Young-diagram inequalities for the SU(4) sawtooth chain

For each n ∈ ℤ, the sites aₙ and bₙ have four states (colours), P swaps two sites, and

H = Σₙ [2 [P(aₙ, bₙ) + P(bₙ, aₙ₊₁)] + 3 P(aₙ, aₙ₊₁)].

Bound the ground-state energy per cell, e, in exact rationals.

Bounds and percentage ranges are rounded outwards (lower ends down, upper ends up), but values after ≈ are rounded to the nearest. The gap and percentages come from the printed bounds.

Averaged over n, let x = ⟨P(aₙ, bₙ) + P(bₙ, aₙ₊₁)⟩/2 and y = ⟨P(aₙ, aₙ₊₁)⟩, so that e = 4x + 3y. A block here is two groups of sites, with one coupling inside each and one between them. The sum P(A) of all swaps in a group equals Σ(column − row) over the boxes of its Young diagram, which has at most four rows and is written by row lengths. The swaps across are P(A; B) = P(A ∪ B) − P(A) − P(B), and α⊗β → γ gives the diagrams of A, B and A ∪ B. A block's lowest level, averaged over its images under the lattice's symmetries, is a linear inequality on the means, and a linear program combines these.

Single bonds give x ≥ −1 and y ≥ −1, so e ≥ −4 − 3 = −7. Such blocks of three or four gain nothing in x and y alone.

Blocks of up to five sites:
- P(a₁, b₁, b₂, a₃; a₂) is least for [211]⊗[1] → [2111], at −5 + 2 = −3, so x + y ≥ −3/2 (the last optimum had −2).
- 2P(a₁, a₂; b₁) − P(a₁, a₂) is least for [11]⊗[1] → [111], at 2(−3 + 1) − (−1) = −3, tied with [2]⊗[1] → [21], so 4x − y ≥ −3.
Then e = (16/5)(x + y) + (1/5)(4x − y) ≥ −24/5 − 3/5 = −27/5 = −5.4. An optimal point is x = −9/10, y = −3/5. Such blocks of six gain nothing in x and y alone.

Bring in the uncoupled p = ⟨P(bₙ, bₙ₊₁)⟩ and q = ⟨P(aₙ, bₙ₊₁) + P(bₙ, aₙ₊₂)⟩/2, which must cancel in the end:
- P(a₁, b₁, a₃, b₃; a₂, b₂) is least for [211]⊗[2] → [2211], at −5 + 2 − 1 = −4, tied with [22]⊗[11] → [2211], [22]⊗[2] → [222] and [31]⊗[11] → [3111], so x + y + p + q ≥ −2.
- 2P(a₁, b₂; a₂) − P(a₁, b₂) is least for [11]⊗[1] → [111], at 2(−3 + 1) − (−1) = −3, tied with [2]⊗[1] → [21], so 2x + 2y − q ≥ −3.
- 2P(b₁, b₂; a₂) − P(b₁, b₂) is least for [11]⊗[1] → [111], at 2(−3 + 1) − (−1) = −3, tied with [2]⊗[1] → [21], so 4x − p ≥ −3.
Then e = (9/4)(x + y) + (1/4)(x + y + p + q) + (1/4)(2x + 2y − q) + (1/4)(4x − p) ≥ −27/8 − 1/2 − 3/4 − 3/4 = −43/8 = −5.375. An optimal point is x = −7/8, y = −5/8, p = −1/2, q = 0.

Bring in the uncoupled r = ⟨P(aₙ, aₙ₊₂)⟩ and t = ⟨P(bₙ, bₙ₊₂)⟩, which must cancel in the end:
- 4P(a₁, b₁, b₂, a₃; a₂) − P(a₁, b₁, b₂, a₃) is least for [211]⊗[1] → [2111], at 4(−5 + 2) − (−2) = −10, tied with [31]⊗[1] → [311] and [4]⊗[1] → [41], so 6x + 8y − p − 2q − r ≥ −10.
- 2P(b₁, a₂, b₂, a₃; a₁, b₃) + 3P(b₁, a₂, b₂, a₃) is least for [1111]⊗[11] → [2211], at 2(−5 + 6 + 1) + 3×(−6) = −14, tied with [1111]⊗[2] → [3111] and [211]⊗[2] → [2211], so 13x + 5y + 5p + 7q + 2r + 2t ≥ −14.
- P(b₁, b₃) is ±1, so t ≤ 1.
Then e = (21/16)(x + y) + (1/8)(6x + 8y − p − 2q − r) + (1/16)(13x + 5y + 5p + 7q + 2r + 2t) + (3/16)(2x + 2y − q) + (3/16)(4x − p) − (1/8)t ≥ −63/32 − 5/4 − 7/8 − 9/16 − 9/16 − 1/8 = −171/32 ≈ −5.3438. An optimal point is x = −27/32, y = −21/32, p = −3/8, q = 0, r = 1/16, t = 1.

All two-group blocks of up to six among seven consecutive sites (ordered a₁, b₁, a₂, …), with 9 unknowns, give e ≥ −58/11 ≈ −5.2727 from 6 inequalities, a separate certificate that is not printed. The uncoupled p, q, r and t were picked with hindsight, by trying subsets of the means in this program's certificate.

From above, take products of antisymmetrized blocks. A swap is −1 inside one, and between blocks its mean is the chance of equal colours. Periods of 1, 2, 3 and 4 cells were searched.
- Single sites, repeated every two cells: give colour 1 to a₁, colour 2 to b₁, b₂ and colour 3 to a₂. Then x = 0 and y = 0, so e ≤ 0.
- Pairs, repeated every two cells: antisymmetrize a₁b₁ in colours {1, 2} and a₂b₂ in colours {3, 4}. Then x = (−2×1 + 2×0)/4 = −1/2 and y = 0, so e ≤ −2.
- Up to four sites, repeated every two cells: antisymmetrize a₁b₁a₂b₂ in a singlet. Then x = (−3×1 + 1/4)/4 = −11/16 and y = (−1 + 1/4)/2 = −3/8, so e ≤ −31/8 = −3.875.

Numerically, weighted clusters of 8 sites certify e ≥ −4.913 (2 s), and a matrix-product state of bond dimension 32 certifies e ≤ −4.551 (3 s). The gap between the rational bounds −58/11 (from all two-group blocks) and −31/8 is 1.40, about 22% of the best upper bound's depth below the infinite-temperature energy of 1.75. By the numerical bounds, the rational lower bound's own error is 25 to 52% of that gap.

The matrix-product state has x = −0.777, y = −0.481, p = −0.238, q = 0.179, r = 0.341 and t = 0.336 (uncertified). Its excess over −171/32, which includes its own error, is the sum of each inequality's slack times its multiplier:

inequality | slack | multiplier | product
x + y ≥ −3/2 | 0.242 | 21/16 | 0.318
6x + 8y − p − 2q − r ≥ −10 | 1.029 | 1/8 | 0.129
13x + 5y + 5p + 7q + 2r + 2t ≥ −14 | 2.911 | 1/16 | 0.182
2x + 2y − q ≥ −3 | 0.305 | 3/16 | 0.057
4x − p ≥ −3 | 0.130 | 3/16 | 0.024
t ≤ 1 | 0.664 | 1/8 | 0.083

These products, from the rounded means, add up to 0.793.

With coupling J on the y bonds, e = 4x + Jy. Leaving out the uncoupled pairs, the inequalities above give:

J | optimal x, y | e ≥
0 to 4 | −9/10, −3/5 | −18/5 − (3/5)J
4 to 8 | −1/2, −1 | −2 − J